Glauber dynamics of a lattice gas on the cubic lattice with a site on every edge

Every site of the cubic lattice with a site on every edge (each corner site has 6 neighbours; each edge site has 2 neighbours) has a particle (●) or none (○). A configuration's weight has a factor 1/4 per bond with both ends occupied, 1/2 per particle on corner sites and 2/3 per particle on edge sites. At rate 1 each site is redrawn given the rest. Bound the generator's least nonzero decay rate Δ, for all large periodic systems whose sides are multiples of 6 cells.

All bounds and ranges are rounded outwards (lower limits down, upper ones up). The percentage width comes from the printed bounds.

Dobrushin's bound. A one-site difference between two coupled copies heals at rate 1. It spreads to a neighbour no faster than its influence, the total variation by which it changes that neighbour's law. So Δ ≥ 1 − Σ influence. Throughout, outside neighbours are treated as independent, even if shared or adjacent, which only adds cases. A site's law, as one neighbour (the partner) changes, with one row for each value of its odds:
other neighbours | odds ●:○ without the partner | P(●) if the partner is ●, ○ | influence (decimals rounded up)
corner site:
●●●●● | 1:2048 | 1/8193, 1/2049 | 0.00037
●●●●○ | 1:512 | 1/2049, 1/513 | 0.0015
●●●○○ | 1:128 | 1/513, 1/129 | 128/22059
●●○○○ | 1:32 | 1/129, 1/33 | 32/1419
●○○○○ | 1:8 | 1/33, 1/9 | 8/99
○○○○○ | 1:2 | 1/9, 1/3 | 2/9
edge site:
● | 1:6 | 1/25, 1/7 | 18/175
○ | 2:3 | 1/7, 2/5 | 9/35
Here weighting corner and edge sites 13:7 multiplies each term by the neighbour's weight over the site's, and 1 − max((42/13)·9/35, (26/7)·2/9) gives Δ ≥ 11/65.

Pairs. Minus the generator is a sum H of projectors hₓ = 1 − (conditional average over site x), which commute unless adjacent, so H² ≥ H + Σ{h,h′} over bonds. Also {h,h′} ≥ −c(th + h′/t) for any t > 0, with c the two sites' maximal correlation given the rest. The largest distinct values:
their odds without each other | joint weights | c²
1:32, 1:6 | [[1,24], [128,768]] | 2304²/(25·896·129·792) = 0.00232
1:32, 2:3 | [[1,6], [128,192]] | 576²/(7·320·129·198) = 0.00580
1:8, 1:6 | [[1,24], [32,192]] | 576²/(25·224·33·216) = 16/1925
1:8, 2:3 | [[1,6], [32,48]] | 144²/(7·80·33·54) = 8/385
1:2, 1:6 | [[1,24], [8,48]] | 144²/(25·56·9·72) = 4/175
1:2, 2:3 | [[1,6], [8,12]] | 36²/(7·20·9·18) = 2/35
So c ≤ 0.2391. Then weighting corner and edge sites 7:4 multiplies each term by the neighbour's weight over the site's, and 1 − max((24/7)·0.2391, (7/2)·0.2391) gives Δ ≥ 0.163.

The coefficient of h may depend on the other sites, which h leaves alone. An exact check shows {h,h′} + ah + a′h′ ≥ 0 with these a, listed by the site's odds without its partner, for partner ●, ○:
corner site: 1:2048 → 0.02, 0.01; 1:512 → 0.13, 0; 1:128 → 0.17, 0; 1:32 → 0.22, 0.01; 1:8 → 0.32, 0.03; 1:2 → 0.52, 0.11
edge site: 1:6 → 0.32, 0.24; 2:3 → 0.41, 0.32
Over its bonds, a site's a add up, in some of the tightest cases, to 3·0 + 3·0.22 = 0.66 amid ●●●○○○ (corner); 4·0.01 + 2·0.32 = 0.68 amid ●●○○○○ (corner); 5·0.03 + 0.52 = 0.67 amid ●○○○○○ (corner); 6·0.11 = 0.66 amid ○○○○○○ (corner); 2·0.32 = 0.64 amid ●● (edge); 0.24 + 0.41 = 0.65 amid ●○ (edge); 2·0.32 = 0.64 amid ○○ (edge). The largest possible sum is 0.68, so Δ ≥ 0.32.

Clusters. A semidefinite program shares the products in H² among the bonds and the connected sets of k sites, so that each set's Σb{h,h′} + Σah is ≥ 0 for every boundary. Then Δ ≥ 1 − Σa, summed over the sets that contain a site.
k | shapes | boundary cases | Δ ≥ (each a constant) | Δ ≥ (each a depends on the neighbours) | unknowns in the latter | seconds
2 | 1 | 12 | 0.171 | 0.366 | 16 | 0.02
3 | 2 | 48 | 0.271 | 0.415 | 54 | 0.08
4 | 2 | 88 | 0.358 | 0.452 | 84 | 0.6
5 | 4 | 259 | 0.433 | 0.484 | 158 | 13
Without the positive products of non-neighbours, k = 5 gives 0.391.

Upper bound. Δ ≤ ⟨H²⟩/⟨H⟩ for any test function. Take Σεₓuₓ, with u = 1, 0 on ●, ○ and ε alternating in sign, of size 3:1 on corner and edge sites. With dₓ = hₓuₓ, the ratio is 1 + 2Σ_bonds Re(ε*ε′)⟨dd′⟩/Σ_sites |ε|²⟨d²⟩. Each average lies between its extremes over all boundary conditions of a surrounding patch:
patch | ⟨d²⟩ corner | ⟨d²⟩ edge | ⟨dd′⟩ | Δ ≤
8 sites (0.02 s) | 0.045 to 0.129 | 0.189 to 0.234 | 0.0101 to 0.0314 | 0.805
10 sites (0.03 s) | 0.0454 to 0.0988 | 0.194 to 0.234 | 0.0103 to 0.0314 | 0.767
14 sites (0.04 s) | 0.0454 to 0.0644 | 0.203 to 0.227 | 0.0107 to 0.0268 | 0.695
20 sites (0.6 s) | 0.0461 to 0.0628 | 0.216 to 0.227 | 0.0109 to 0.0153 | 0.686
Per cell, the last is 1 + (−36·0.0109)/(9·0.0628 + 3·0.227). So 0.484 ≤ Δ ≤ 0.686, a width of 29% of the upper bound.